Quantum Max Cut on a graph with 12 vertices and 20 edges

On 12 qubits, hᵢⱼ = (1 − SWAPᵢⱼ)/2 projects on a singlet. Bound the top eigenvalue λ of Σ hᵢⱼ over the 20 edges 1–2, 1–5, 2–3, 2–6, 3–4, 3–6, 3–10, 4–5, 4–9, 5–6, 5–8, 6–7, 7–8, 7–10, 7–11, 8–9, 9–10, 9–12, 10–11, 11–12.

Bounds are rounded outwards (lower ones down, upper ones up). Percentages come from the printed bounds, and the share of λ that the matching achieves is rounded down.

Any state's score bounds λ from below. A maximum cut, {1,4,6,8,10,12} | {2,3,5,7,9,11}, misses 2–3, 7–11, and scores 18/2 as a product state. Singlets on the matching 1–2, 3–10, 4–9, 5–8, 6–7, 11–12 leave 1/4 on the other edges, and score 6 + 14/4 = 9.5.

From above, a star of d edges has Σh ≤ (d+1)/2, so the positive parts of 2⟨h⟩ − 1 form a fractional matching. Its dual, yᵢ + yⱼ ≥ 1 with y = 1 on {2,3,5,7,9,11} (0 elsewhere), gives λ ≤ (20 + 6)/2 = 13.

Squares of Hermitian operators are nonnegative, and expand by h² = h and {hᵢⱼ, hᵢₖ} = (hᵢⱼ + hᵢₖ − hⱼₖ)/2. Images are under (1 12)(2 11)(3 7)(4 8)(5 9)(6 10).
  (4 − 3h₁,₂ − h₂,₃ − 2h₂,₆)² = 16 − 10.5h₁,₂ − 4.5h₂,₃ − 8h₂,₆ − 1.5h₁,₃ − 3h₁,₆ − h₃,₆, weight 29, 2 images
  (6 − h₂,₃ − 3(h₃,₄ + h₃,₁₀) − 2h₃,₆)² = 36 − 7h₂,₃ − 18(h₃,₄ + h₃,₁₀) − 13h₃,₆ − 1.5(h₂,₄ + h₂,₁₀) − h₂,₆ − 3(h₄,₆ + h₆,₁₀) − 4.5h₄,₁₀, weight 17, 2 images
  (5 − 2(h₁,₅ + h₄,₅ + h₅,₆ + h₅,₈))² = 25 − 10(h₁,₅ + h₄,₅ + h₅,₆ + h₅,₈) − 2(h₁,₄ + h₁,₆ + h₁,₈ + h₄,₆ + h₄,₈ + h₆,₈), weight 31, 2 images
  (3 − 2(h₂,₃ + h₂,₆ + h₃,₆))² = 9 − 6(h₂,₃ + h₂,₆ + h₃,₆), weight 10, 2 images
The weighted sum is ≥ 0, with constant 2×29×16 + 2×17×36 + 2×31×25 + 2×10×9 = 3882. Dropping non-edges, each coefficient of −h should reach 310:
  1–2, 11–12: 29×10.5 = 304.5, short by 5.5 each
  1–5, 9–12: 31×10 = 310
  2–3, 7–11: 29×4.5 + 17×7 + 10×6 = 309.5, short by 0.5 each
  2–6, 10–11: 29×8 + 17×1 + 10×6 = 309, short by 1 each
  3–4, 7–8: 17×18 = 306, short by 4 each
  3–6, 7–10: 29×1 + 17×13 + 10×6 = 310
  3–10, 6–7: 17×18 = 306, short by 4 each
  4–5, 8–9: 31×10 = 310
  4–9, 5–8: 31×10 = 310
  5–6, 9–10: 31×10 = 310
Since h ≤ 1, λ ≤ (3882 + 30)/310 < 12.6194.

Diagonalization certifies 11.7548 ≤ λ ≤ 11.7549. Measured from the lower end, the stars are 11% off and these squares 7.4%. At level k of a hierarchy, a semidefinite program finds the best sum of squares of degree-k polynomials in Paulis or swaps:
  Pauli level 1 (36 moments): λ ≤ 17.1522, 46% off
  swap level 1 (801 moments, 0.3 s): λ ≤ 11.9187, 1.4% off
  Pauli level 2 (801 moments, 0.7 s): λ ≤ 11.8118, 0.48% off

Uncertified ⟨h⟩ at swap level 1 (in brackets, the top eigenstate), for one edge of each symmetry class: 0.86 (0.90) on 1–2, 0.55 (0.52) on 1–5, 0.29 (0.21) on 2–3, 0.55 (0.53) on 2–6, 0.70 (0.72) on 3–4, 0.52 (0.54) on 3–6, 0.65 (0.64) on 3–10, 0.59 (0.57) on 4–5, 0.63 (0.62) on 4–9, 0.61 (0.64) on 5–6.

Total spin 6 scores 0. For each lower total spin S, the top eigenvalue, and its bound from swap level 1 with ⟨hS²⟩ = S(S+1)⟨h⟩ imposed:
  S = 5, irrep [11,1], dimension 12 − 1 = 11: x/2 ≈ 3.428, where x³ − 13x² + 50x − 54 = 0; bound 3.432
  S = 4, irrep [10,2], dimension 66 − 12 = 54: 6.315; bound 6.506
  S = 3, irrep [9,3], dimension 220 − 66 = 154: 8.432; bound 8.804
  S = 2, irrep [8,4], dimension 495 − 220 = 275: 10.048; bound 10.451
  S = 1, irrep [7,5], dimension 792 − 495 = 297: 11.038; bound 11.496
  S = 0, irrep [6,6], dimension 924 − 792 = 132: 11.755; bound 11.908
Only S = 0 has a bound reaching λ.

By the printed squares alone, the matching achieves 9.5/12.6194 ≥ 75.2% of λ.